Delsarte–Yudin bounds for 22 particles on the sphere S³ with the harmonic contact repulsion max(0, 1 − r/1.4)²

N = 22 classical particles lie on the unit sphere in ℝ⁴, and r is the chord between two. The energy E sums max(0, 1 − r/1.4)² over all 231 pairs, and E₀ is its minimum. Particles may coincide.

Bounds are rounded outwards (lower ones down, upper ones up). Gaps and the slack on the trial come from the printed bounds.

Write max(0, 1 − r/1.4)² as f(t), with t = x·y = 1 − r²/2. The zonal polynomials of S³ are P₁ = t, P₂ = (4t² − 1)/3, P₃ = 2t³ − t, P₄ = (16t⁴ − 12t² + 1)/5, P₅ = (16t⁵ − 16t³ + 3t)/3, … By the addition theorem, each structure factor S_k = 1 + (1/11) Σ_pairs P_k(t) is a sum of squares. For h = Σ c_k P_k,
E = 242 c₀ − 11 h(1) + Σ_pairs (f − h) + 11 Σ_(k≥1) c_k S_k,
so E₀ ≥ 242 c₀ − 11 h(1) if h ≤ f and c₁, c₂, … ≥ 0. Numerically f = 0.0539 + 0.158 P₁ + 0.206 P₂ + 0.164 P₃ + 0.0884 P₄ + 0.0437 P₅ + 0.0363 P₆ + 0.0350 P₇ + 0.0247 P₈ + … No coefficient with 1 ≤ k ≤ 20 is below −10⁻⁵.

Linear programs find h, and interval arithmetic proves h ≤ f. The dual optimum (uncertified) gives a particle w partners at each contact point t, and its first negative S_k shows the least degree worth trying next. Up to degree 1 nothing beats h = 0 noticeably.
degree | t (w) with w ≥ 0.01 | f(t) | lower bound | next S_k ≤ −0.002 (k ≤ 20) | seconds
2 | −1 (4), 0.175 (17) | 0, 0.007 | 1.27 | S₃ = −5.8 | 0.05
3 | −0.55 (9.6), 0.374 (11.4) | 0, 0.04 | 5.064 | S₄ = −2.1 | 0.04
4 | −1 (0.84), −0.487 (8.4), 0.203 (7.4), 0.556 (4.4) | 0, 0, 0.01, 0.107 | 5.942 | S₇ = −1.1 | 0.04
7 | −0.95 (1.2), −0.455 (8.4), 0.189 (6.1), 0.527 (5.3) | 0, 0, 0.008, 0.093 | 5.9682 | S₁₆ = −0.0025 | 0.04
16 | −0.95 (1.2), −0.454 (8.4), 0.189 (6.1), 0.527 (5.3) | 0, 0, 0.008, 0.093 | 5.9682 | – | 0.06

The best of 300 descents has, numerically, 3 kinds of site (16 + 4 + 2), with t from −1 to 0.595. Its S_k start 0, 0.0017, 0, 0.032, 0, 4.1, 0, 1.2. Its verified energy gives 5.9682 ≤ E₀ ≤ 6.0498. Relative to the upper bound, the gap is 79% at degree 2, 16% at 3, 1.8% at 4, 1.3% at 7 and 1.3% at 16.

A short certificate is exactly
h = 0.04901 + 0.1425 P₁ + 0.1777 P₂ + 0.123 P₃ + 0.0413 P₄ + 0.0028 P₇,
with h ≤ f proved on 18 subintervals. It has h(1) = 0.53631 against f(1) = 1, so E₀ ≥ 5.9610. Its slack on the trial is 0.0888. From unrounded values, the S_k supply 20.3% of that, including S₂ (3.7%) and S₄ (16.6%). The table shares out the rest, assigning the trial's pairs to the nearest local minimum of f − h.
t | P₁, P₂, P₃, P₄, P₇ | f | h | pairs | share of slack
−0.948 | −0.948, 0.865, −0.756, 0.628, −0.205 | 0 | −0.00001 | 11 | 3.6%
−0.454 | −0.454, −0.059, 0.267, −0.159, −0.082 | 0 | −0.00005 | 110 | 59.9%
0.189 | 0.189, −0.286, −0.175, 0.118, −0.127 | 0.00815 | 0.00812 | 32 | 5.2%
0.528 | 0.528, 0.038, −0.234, −0.22, 0.142 | 0.09364 | 0.09363 | 78 | 11.0%

The same h gives E₀ ≥ 0.024505N² − 0.268155N for every N.
N | lower | upper
20 | 4.4389 | 4.5187
21 | 5.1754 | 5.2449
22 | 5.9610 | 6.0498
23 | 6.795 | 6.903
24 | 7.679 | 7.789